Limits on short-range order in an alloy on the chain

The infinite chain has a site at every integer x, and R is the distance between two sites. A fraction θ of the sites hold solute atoms (n = 1), and the rest host atoms (n = 0). Each symmetry class of pairs has a mean P = ⟨nᵢnⱼ⟩ and a Warren–Cowley parameter α = (P − θ²)/(θ − θ²).

class | R² | example | pairs per site
1 | 1 | 0 to 1 | 1
2 | 4 | 0 to 2 | 1
4 | 16 | −3 to 1 | 1
5 | 25 | −4 to 1 | 1

Bound α₅ from both sides, over all arrangements with (θ, α₁, α₂, α₄) = (1/4, −0.3, 0, −0.3), (1/6, 0.2, −0.2, −0.2), (1/6, −0.2, 0.4, 0.05), (1/2, −0.15, 0.35, 0.3), (1/2, −0.9, 0.8, 0.6), (1/4, 0.75, 0.5, 0.05), (1/2, 0.35, −0.3, −0.1), (1/4, −0.3, −0.2, −0.15) or (1/4, 0.3, −0.2, 0.25).

An inequality that holds in every state of a small cluster can be averaged over all the cluster's symmetry images. That makes it a linear constraint on the moments (θ, P₁, P₂, P₄, P₅) in any configuration, periodic or not. Below, a, b, c, … are the values on a cluster's sites, in order, and brackets give the classes of their pairs. Coexisting domains of periodic structures attain any weighted mean of their moments.

For (1/4, −0.3, 0, −0.3), P = (1 + 3α)/16.
Trivially P₁ ≥ 0, so α₁ ≥ −1/3. Let I be solute atoms only where x ≡ 0 mod 4 (4-site cell), with moments (1/4, 0, 0, 1/4, 0). Pure I attains it.
On the pair a at 0, b at 1 [in class 1], L₁ = ⟨b(1−a)⟩ = θ − P₁ ≥ 0.
P₁ = θ − L₁ ≤ 1/4, so α₁ ≤ 1. Let II be the pure host, with moments (0, 0, 0, 0, 0). Let III be the pure solute, with moments (1, 1, 1, 1, 1). The mixture (3/4) II + (1/4) III attains it.

Now fix α₁ = −0.3, so that P₁ = 1/160.
Trivially P₂ ≥ 0, so α₂ ≥ −1/3. Let IV be solute atoms only where x ≡ 0, 1 mod 7 (7-site cell), with moments (2/7, 1/7, 0, 0, 0). Let V be solute atoms only where x ≡ 0 mod 3 (3-site cell), with moments (1/3, 0, 0, 0, 0). The mixture (39/160) II + (7/160) IV + (57/80) V attains it.
On the pair 0, 2 [in class 2], L₂ = ⟨b(1−a)⟩ = θ − P₂ ≥ 0.
P₂ = θ − L₂ ≤ 1/4, so α₂ ≤ 1. Let VI be solute atoms only where x ≡ 0 mod 2 (2-site cell), with moments (1/2, 0, 1/2, 1/2, 0). The mixture (81/160) II + (39/80) VI + (1/160) III attains it.

Now fix α₂ = 0, so that P₁ = 1/160 and P₂ = 1/16.
Trivially P₄ ≥ 0, so α₄ ≥ −1/3. Let VII be solute atoms only where x ≡ 0, 1, 3, 9 mod 11 (11-site cell), with moments (4/11, 1/11, 2/11, 0, 1/11). Let VIII be solute atoms only where x ≡ 0, 2 mod 5 (5-site cell), with moments (2/5, 0, 1/5, 0, 2/5). The mixture (49/160) II + (3/8) V + (11/160) VII + (1/4) VIII attains it.
On the pair −3, 1 [in class 4], L₃ = ⟨b(1−a)⟩ = θ − P₄ ≥ 0.
P₄ = θ − L₃ ≤ 1/4, so α₄ ≤ 1. Let IX be solute atoms only where x ≡ 0, 1 mod 4 (4-site cell), with moments (1/2, 1/4, 0, 1/2, 1/4). The mixture (3/20) II + (7/10) I + (1/8) VI + (1/40) IX attains it.

Now fix α₄ = −0.3, so that P₁ = 1/160, P₂ = 1/16 and P₄ = 1/160.
Trivially P₅ ≥ 0, so α₅ ≥ −1/3. Let X be solute atoms only where x ≡ 0, 2 mod 8 (8-site cell), with moments (1/4, 0, 1/8, 0, 0). Let XI be solute atoms only where x ≡ 0, 1, 2, 3, 4 mod 10 (10-site cell), with moments (1/2, 2/5, 3/10, 1/10, 0). The mixture (5/32) II + (17/40) X + (63/160) V + (3/320) VI + (1/64) XI attains it.
On the pair −4, 1 [in class 5], L₄ = ⟨a(1−b)⟩ = θ − P₅ ≥ 0.
P₅ = θ − L₄ ≤ 1/4, so α₅ ≤ 1. Let XII be solute atoms only where x ≡ 0 mod 5 (5-site cell), with moments (1/5, 0, 0, 0, 1/5). The mixture (9/160) II + (21/32) XII + (9/32) VIII + (1/160) III attains it. These bounds on α₅ span 100% of a lone pair's range, −1/3 to 1.

For (1/6, 0.2, −0.2, −0.2), P = (1 + 5α)/36, so P₁ = 1/18, P₂ = 0 and P₄ = 0.
Trivially P₅ ≥ 0, so α₅ ≥ −1/5. The mixture (4/9) II + (7/18) IV + (1/6) V attains it.
On the straight row a at −4, b at 0, c at 1 [bc in class 1; ab in 4; ac in 5], the integer N = a+b−c has ⟨N⟩ = θ and ⟨N²⟩ = 3θ − 2P₁ + 2P₄ − 2P₅, so N(N−1) ≥ 0 gives L₅ = θ − P₁ + P₄ − P₅ ≥ 0.
P₅ = θ − P₁ + P₄ − L₅ ≤ 1/9, so α₅ ≤ 3/5. Let XIII be solute atoms only where x ≡ 0, 1 mod 6 (6-site cell), with moments (1/3, 1/6, 0, 0, 1/6). The mixture (7/18) II + (5/18) XII + (1/3) XIII attains it. These bounds on α₅ span 67% of a lone pair's range, −1/5 to 1.

For (1/6, −0.2, 0.4, 0.05), P = (1 + 5α)/36, so P₁ = 0, P₂ = 1/12 and P₄ = 5/144.
Trivially P₅ ≥ 0, so α₅ ≥ −1/5. The mixture (53/144) II + (5/72) I + (19/36) X + (5/144) VI attains it.
On the sites of L₅, (b+c−a)(b+c−a−1) ≥ 0 gives L₆ = θ + P₁ − P₄ − P₅ ≥ 0.
P₅ = θ + P₁ − P₄ − L₆ ≤ 19/144, so α₅ ≤ 3/4. The mixture (163/288) II + (5/72) I + (95/288) VIII + (5/144) VI attains it. These bounds on α₅ span 79% of a lone pair's range, −1/5 to 1.

For (1/2, −0.15, 0.35, 0.3), P = (1 + α)/4, so P₁ = 17/80, P₂ = 27/80 and P₄ = 13/40.
On the sites of L₅, (a−b+c)(a−b+c−1) ≥ 0 gives L₇ = θ − P₁ − P₄ + P₅ ≥ 0.
P₅ = P₁ + P₄ + L₇ − θ ≥ 3/80, so α₅ ≥ −17/20. The mixture (33/80) VI + (3/20) IX + (7/16) XI attains it.
P₅ = θ + P₁ − P₄ − L₆ ≤ 31/80, so α₅ ≤ 11/20. The mixture (7/80) II + (7/16) VIII + (3/20) VI + (3/20) IX + (7/40) III attains it. These bounds on α₅ span 70% of a lone pair's range, −1 to 1.

For (1/2, −0.9, 0.8, 0.6), P = (1 + α)/4, so P₁ = 1/40, P₂ = 9/20 and P₄ = 2/5.
On the sites of L₅, (a+b+c−1)(a+b+c−2) ≥ 0 gives L₈ = 1 − 3θ + P₁ + P₄ + P₅ ≥ 0.
P₅ = 3θ + L₈ − 1 − P₁ − P₄ ≥ 3/40, so α₅ ≥ −7/10. Let XIV be solute atoms only where x ≡ 0, 1, 3, 6 mod 8 (8-site cell), with moments (1/2, 1/8, 1/4, 0, 3/8). The mixture (4/5) VI + (1/5) XIV attains it.
P₅ = θ + P₁ − P₄ − L₆ ≤ 1/8, so α₅ ≤ −1/2. Let XV be host atoms only where x ≡ 0, 2 mod 5 (5-site cell), with moments (3/5, 1/5, 2/5, 1/5, 3/5). The mixture (1/8) VIII + (3/4) VI + (1/8) XV attains it. These bounds on α₅ span 10% of a lone pair's range, −1 to 1. They rule out α₅ = 0.

For (1/4, 0.75, 0.5, 0.05), P = (1 + 3α)/16, so P₁ = 13/64, P₂ = 5/32 and P₄ = 23/320.
P₅ = P₁ + P₄ + L₇ − θ ≥ 1/40, so α₅ ≥ −1/5. The mixture (669/1280) II + (3/320) IX + (57/128) XI + (29/1280) III attains it.
P₅ = θ − P₁ + P₄ − L₅ ≤ 19/160, so α₅ ≤ 3/10. Let XVI be solute atoms only where x ≡ 0, 1, 2, 3 mod 8 (8-site cell), with moments (1/2, 3/8, 1/4, 0, 1/8). The mixture (9/16) II + (9/320) XIII + (27/80) XVI + (23/320) III attains it. These bounds on α₅ span 38% of a lone pair's range, −1/3 to 1.

For (1/2, 0.35, −0.3, −0.1), P = (1 + α)/4, so P₁ = 27/80, P₂ = 7/40 and P₄ = 9/40.
On the straight row −3, 0, 2 [bc in 2; ab in a further class 3, with R² = 9; ac in 5], (a+b+c−1)(a+b+c−2) ≥ 0 gives 1 − 3θ + P₂ + P₅ + P₃ ≥ 0. On the straight row a at −1, b at 0, c at 1, d at 2, e at 3 [ab, bc, cd, de in 1; ac, bd, ce in 2; ad, be in 3; ae in 4], N = a−b+c−d+e has ⟨N⟩ = θ and ⟨N²⟩ = 5θ − 8P₁ + 6P₂ + 2P₄ − 4P₃, so N(N−1) ≥ 0 gives 2θ − 4P₁ + 3P₂ + P₄ − 2P₃ ≥ 0. Adding these two with weights 2 and 1 cancels P₃ and leaves L₉ = 2 − 4θ − 4P₁ + 5P₂ + P₄ + 2P₅ ≥ 0.
P₅ = (4θ + 4P₁ + L₉ − 2 − 5P₂ − P₄)/2 ≥ 1/8, so α₅ ≥ −1/2. The mixture (3/8) IX + (1/4) XVI + (3/8) XI attains it.
P₅ = θ − P₁ + P₄ − L₅ ≤ 31/80, so α₅ ≤ 11/20. Let XVII be solute atoms only where x ≡ 0, 1 mod 5 (5-site cell), with moments (2/5, 1/5, 0, 1/5, 2/5). Let XVIII be host atoms only where x ≡ 0, 1 mod 6 (6-site cell), with moments (2/3, 1/2, 1/3, 1/3, 1/2). The mixture (9/16) XVII + (1/4) XVI + (9/80) XVIII + (3/40) III attains it. These bounds on α₅ span 53% of a lone pair's range, −1 to 1.

For (1/4, −0.3, −0.2, −0.15), P = (1 + 3α)/16, so P₁ = 1/160, P₂ = 1/40 and P₄ = 11/320.
Trivially P₅ ≥ 0, so α₅ ≥ −1/3. The mixture (17/64) II + (1/20) I + (201/320) V + (13/320) VI + (1/64) XI attains it.
On the straight row a at −2, b at −1, c at 0, d at 1, e at 2, f at 3, g at 4, add these lines, whose means follow the arrows:
  −(c + d + e) → −3θ
  ab + bc + cd + de + ef + fg → 6P₁
  ac + bd + ce + df + eg → 5P₂
  −bf → −P₄
  −(af + bg) → −2P₅
Over 2⁷ states the least sum is −1, so L₁₀ = 1 − 3θ + 6P₁ + 5P₂ − P₄ − 2P₅ ≥ 0.
P₅ = (1 − 3θ + 6P₁ + 5P₂ − P₄ − L₁₀)/2 ≤ 121/640, so α₅ ≤ 27/40. The mixture (85/128) XII + (7/80) I + (63/640) V + (1/8) VIII + (1/40) IX attains it. These bounds on α₅ span 76% of a lone pair's range, −1/3 to 1.

For (1/4, 0.3, −0.2, 0.25), P = (1 + 3α)/16, so P₁ = 19/160, P₂ = 1/40 and P₄ = 7/64.
On the straight row a at −3, b at −2, c at −1, d at 0, e at 1, f at 2, g at 3, k at 4, add:
  4(b + g) + c + d + e + f → 12θ
  −2(cd + de + ef) − 4(ab + gk) − 5(bc + fg) → −24P₁
  4(ac + fk) + 2(ce + df) + bd + eg → 14P₂
  −3(bf + cg) → −6P₄
  4(af + bg + ck) → 12P₅
  2cf − (be + dg) → 0, in class 3
Over 2⁸ states the least sum is 0, so L₁₁ = 6θ − 12P₁ + 7P₂ − 3P₄ + 6P₅ ≥ 0.
P₅ = (12P₁ + 3P₄ + L₁₁ − 6θ − 7P₂)/6 ≥ 5/384, so α₅ ≥ −19/72. Let XIX be solute atoms only where x ≡ 0, 1, 4 mod 7 (7-site cell), with moments (3/7, 1/7, 0, 2/7, 0). The mixture (229/640) II + (469/1920) IV + (21/80) XIX + (5/96) IX + (1/12) XI attains it.
P₅ = θ − P₁ + P₄ − L₅ ≤ 77/320, so α₅ ≤ 19/20. The mixture (123/320) II + (9/160) XIII + (1/16) VIII + (31/64) XVII + (1/80) III attains it. These bounds on α₅ span 91% of a lone pair's range, −1/3 to 1.

The searches whose results were kept took 0.4 s.